Temple's inequality for hard-core bosons on a graph of eight sites and twelve bonds

The bonds ⟨ij⟩ are 1–2, 1–3, 1–4, 2–3, 2–4, 3–5, 4–6, 5–7, 5–8, 6–7, 6–8, 7–8. N bosons, at most one to a site, have H = Σ [V nᵢnⱼ − t(bᵢ†bⱼ + bⱼ†bᵢ)]. Enclose the lowest eigenvalue E₀ for
  (a) N = 5; t = 1 on 1–2, 3–5, 4–6, 7–8 and 2 elsewhere; V = 2 on 3–5, 4–6 and 8 elsewhere
  (b) N = 5; t = 2; V = −4 on 3–5, 4–6 and −1 elsewhere

Bounds on energies and overlaps are rounded outwards (lower ones down, upper ones up). Percentages come from the rounded numbers as printed.

(a) No off-diagonal element is positive, so by Perron–Frobenius some ground state is nonnegative and has every symmetry. Up to the site permutations (1 7 2 8)(3 5)(4 6), (1 2) and (3 4)(5 6), the amplitudes (with their weights) are ψ₁ on 11111000 (4), ψ₂ on 11110010 (4), ψ₃ on 11101100 (4), ψ₄ on 11101010 (8), ψ₅ on 11100110 (8), ψ₆ on 11100011 (4), ψ₇ on 11001110 (4), ψ₈ on 10111100 (4), ψ₉ on 10111010 (16). The weight w counts the configurations that share an amplitude. H is symmetric for the squared norm Σ wψ², and ⟨H⟩ = Σ wψ(Hψ)/Σ wψ². On the amplitudes, H acts as
  (Hψ)₁ = 42ψ₁ − 4ψ₂ − ψ₃
  (Hψ)₂ = −4ψ₁ + 39ψ₂ − 2ψ₅
  (Hψ)₃ = −ψ₁ + 26ψ₃ − 4ψ₄ − 4ψ₅ − 4ψ₈
  (Hψ)₄ = −2ψ₃ + 33ψ₄ − 2ψ₆ − 4ψ₉
  (Hψ)₅ = −ψ₂ − 2ψ₃ + 31ψ₅ − 2ψ₆ − ψ₇ − 4ψ₉
  (Hψ)₆ = −4ψ₄ − 4ψ₅ + 31ψ₆ − 4ψ₇
  (Hψ)₇ = −2ψ₅ − 4ψ₆ + 23ψ₇ − 8ψ₉
  (Hψ)₈ = −4ψ₃ + 19ψ₈ − 8ψ₉
  (Hψ)₉ = −2ψ₄ − 2ψ₅ − 2ψ₇ − 2ψ₈ + 23ψ₉

Delete row and column 9. What is left maps (1, 1, 3, 1, 1, 1, 1, 5) to (35, 33, 49, 25, 21, 19, 17, 83), so none of its levels is below the smallest entry-by-entry ratio of the second vector to the first (Barta). By interlacing, the second level of these equations is at least β = 49/3. Then ⟨(H − E₀)(H − β)⟩ ≥ 0 gives E₀ ≥ ⟨H⟩ − σ²/(β − ⟨H⟩), for a state of variance σ² with ⟨H⟩ < β (Temple), while E₀ ≤ ⟨H⟩.

ψ = (0, 0, 2, 1, 1, 1, 2, 4, 2) has Hψ = (−2, −2, 28, 19, 15, 15, 24, 52, 30), and
  ⟨ψ|ψ⟩ = 16 + 8 + 8 + 4 + 16 + 64 + 64 = 180
  ⟨ψ|Hψ⟩ = 224 + 152 + 120 + 60 + 192 + 832 + 960 = 2540
  ⟨Hψ|Hψ⟩ = 16 + 16 + 3136 + 2888 + 1800 + 900 + 2304 + 10816 + 14400 = 36276
So ⟨H⟩ = 2540/180 = 127/9 ≤ 14.1112 and σ² = 36276/180 − (2540/180)² ≈ 2.4099. In terms of the three sums, Temple's bound is (β⟨ψ|Hψ⟩ − ⟨Hψ|Hψ⟩)/(β⟨ψ|ψ⟩ − ⟨ψ|Hψ⟩), so E₀ ≥ [(49/3)·2540 − 36276]/[(49/3)·180 − 2540] = 977/75 ≥ 13.0266.

ψ = (0, 0, 7, 2, 3, 3, 7, 15, 6) has Hψ = (−7, −6, 102, 22, 42, 45, 95, 209, 84), and
  ⟨ψ|ψ⟩ = 196 + 32 + 72 + 36 + 196 + 900 + 576 = 2008
  ⟨ψ|Hψ⟩ = 2856 + 352 + 1008 + 540 + 2660 + 12540 + 8064 = 28020
  ⟨Hψ|Hψ⟩ = 196 + 144 + 41616 + 3872 + 14112 + 8100 + 36100 + 174724 + 112896 = 391760
So ⟨H⟩ = 28020/2008 = 7005/502 ≤ 13.9542 and σ² = 391760/2008 − (28020/2008)² ≈ 0.3804. Then E₀ ≥ [(49/3)·28020 − 391760]/[(49/3)·2008 − 28020] ≥ 13.7943. This state's squared overlap with the ground state is at least (β − ⟨H⟩)/(β − E₀) (Eckart), and so by the lower bound at least 0.937.

Hence 13.7943 ≤ E₀ ≤ 13.9542, a gap of 2.6% of the trial energy's depth below the best unsymmetrized configuration (at 20). Numerically (uncertified) E₀ ≈ 13.9359, so the lower bound has 89% of the slack.

(b) Now
  (Hψ)₁ = −9ψ₁ − 4ψ₂ − 2ψ₃
  (Hψ)₂ = −4ψ₁ − 7ψ₂ − 4ψ₅
  (Hψ)₃ = −2ψ₁ − 7ψ₃ − 4ψ₄ − 4ψ₅ − 4ψ₈
  (Hψ)₄ = −2ψ₃ − 10ψ₄ − 2ψ₆ − 4ψ₉
  (Hψ)₅ = −2ψ₂ − 2ψ₃ − 6ψ₅ − 2ψ₆ − 2ψ₇ − 4ψ₉
  (Hψ)₆ = −4ψ₄ − 4ψ₅ − 6ψ₆ − 4ψ₇
  (Hψ)₇ = −4ψ₅ − 4ψ₆ − 5ψ₇ − 8ψ₉
  (Hψ)₈ = −4ψ₃ − 12ψ₈ − 8ψ₉
  (Hψ)₉ = −2ψ₄ − 2ψ₅ − 2ψ₇ − 2ψ₈ − 13ψ₉

Delete row and column 9. What is left maps (2, 2, 4, 2, 2, 3, 2, 4) to (−34, −30, −64, −34, −34, −42, −30, −64), so β = −17.

ψ = (1, 1, 2, 2, 2, 2, 2, 4, 3) has Hψ = (−17, −19, −48, −40, −38, −36, −50, −80, −59), and
  ⟨ψ|ψ⟩ = 4 + 4 + 16 + 32 + 32 + 16 + 16 + 64 + 144 = 328
  ⟨ψ|Hψ⟩ = −68 − 76 − 384 − 640 − 608 − 288 − 400 − 1280 − 2832 = −6576
  ⟨Hψ|Hψ⟩ = 1156 + 1444 + 9216 + 12800 + 11552 + 5184 + 10000 + 25600 + 55696 = 132648
So ⟨H⟩ = −6576/328 = −822/41 ≤ −20.0487 and σ² = 132648/328 − (6576/328)² ≈ 2.4610. Then E₀ ≥ [−17·(−6576) − 132648]/[−17·328 + 6576] = −20.856.

ψ = (3, 3, 10, 8, 7, 7, 10, 16, 11) has Hψ = (−59, −61, −200, −158, −146, −142, −194, −320, −225), and
  ⟨ψ|ψ⟩ = 36 + 36 + 400 + 512 + 392 + 196 + 400 + 1024 + 1936 = 4932
  ⟨ψ|Hψ⟩ = −708 − 732 − 8000 − 10112 − 8176 − 3976 − 7760 − 20480 − 39600 = −99544
  ⟨Hψ|Hψ⟩ = 13924 + 14884 + 160000 + 199712 + 170528 + 80656 + 150544 + 409600 + 810000 = 2009848
So ⟨H⟩ = −99544/4932 ≤ −20.1832 and σ² = 2009848/4932 − (99544/4932)² ≈ 0.1465. Then E₀ ≥ [−17·(−99544) − 2009848]/[−17·4932 + 99544] = −3176/157 ≥ −20.2293. This state's squared overlap with the ground state is at least 0.985.

Hence −20.2293 ≤ E₀ ≤ −20.1832, a gap of 0.45% of the trial energy's depth below the best unsymmetrized configuration (at −10). Numerically E₀ ≈ −20.1931, so the lower bound has 79% of the slack.